An electron in a tetragonal nanocrystal with 12 facets

In nm, the crystal is cut out by x + y ≤ 7 and x + 2z ≤ 14, with their images under all sign changes and the exchange of x and y. Bound the lowest eigenvalue λ of the continuum −∇² with hard walls, and the confinement energy 38.1λ/m meV for an effective mass of m = 0.2 electron masses.

Bounds are rounded outwards (lower ones down, upper ones up). Gaps, percentages and energies in meV come from the printed bounds.

facet | copies | corners | area | distance from (0, 0, 0) | copies×area/distance
x + y = 7 | 4 | (7, 0, −7/2), (7/2, 7/2, −21/4), (0, 7, −7/2), (0, 7, 7/2), (7/2, 7/2, 21/4), (7, 0, 7/2) | 245√2/4 | 7√2/2 | 70
x + 2z = 14 | 8 | (7/2, −7/2, 21/4), (7, 0, 7/2), (7/2, 7/2, 21/4), (0, 0, 7) | 49√5/4 | 14√5/5 | 35

The volume is 1715/3 + 1372/3 = 1029, and a ball of that volume has a lower level (Faber–Krahn), so λ ≥ 0.2516. A trial state that is constant on scaled copies of the surface gives λ ≤ π²Σ(area/distance)/(3×volume) ≈ π²×105.00/(3×1029.0), at most 0.3358.

The section at height z or −z has the area S = 98 for 0 ≤ z ≤ 7/2, −98 + 112z − 16z² for 7/2 ≤ z ≤ 21/4 and 784 − 224z + 16z² for 21/4 ≤ z ≤ 7. By Faber–Krahn in the plane it costs at least V = (2.4048255…)²π/S, so the lowest level of −f″ + Vf is a lower bound. With each slab's least V, integrate −f″ + Vf = 0.245f downwards from f(7) = 0:

down to z | largest S | V ≥ | −f′/f
6.8 | 0.6400 | 28.3 | 6.74
6.4 | 5.760 | 3.15 | 2.32
6 | 16.00 | 1.13 | 1.41
5.6 | 31.36 | 0.579 | 0.991
5.2 | 51.76 | 0.351 | 0.741
4.8 | 70.96 | 0.256 | 0.575
4.4 | 85.04 | 0.213 | 0.457
4 | 94.00 | 0.193 | 0.369
3.6 | 97.84 | 0.185 | 0.300
3.2 | 98.00 | 0.185 | 0.246
2.8 | 98.00 | 0.185 | 0.202
2.4 | 98.00 | 0.185 | 0.165
2 | 98.00 | 0.185 | 0.132
1.6 | 98.00 | 0.185 | 0.103
1.2 | 98.00 | 0.185 | 0.075
0.8 | 98.00 | 0.185 | 0.050
0.4 | 98.00 | 0.185 | 0.025
0 | 98.00 | 0.185 | 0.0011

With no node and f still growing at the middle, λ ≥ 0.245. Among states even under x → −x, y → −y and z → −z, Liu's Crouzeix–Raviart bound (8768 faces) puts the first two levels above 0.262 and 0.731. Given the second, Lehmann–Goerisch turns each Ritz upper bound into a lower one, here with polynomials on 44 tetrahedra:

degree | functions | lower | upper | gap/upper | time
2 | 68 | 0.2747 | 0.2800 | 1.9% | 20 ms
3 | 218 | 0.27657 | 0.27671 | 0.051% | 30 ms
4 | 504 | 0.276620 | 0.276641 | 0.0076% | 70 ms
6 | 1660 | 0.2766286 | 0.2766311 | 0.00090% | 0.3 s

With 0.2766286 ≤ λ ≤ 0.2766311, the energy is 52.6977 to 52.6983 meV, of which Faber–Krahn proves 91% and the slices 89%. The lowest level that is odd under x → −x lies in [0.588517, 0.588602], by the same method, so it is 59.414 to 59.431 meV higher. The lowest level that is odd under z → −z lies in [0.49785, 0.49796], by the same method, so it is 42.142 to 42.164 meV higher.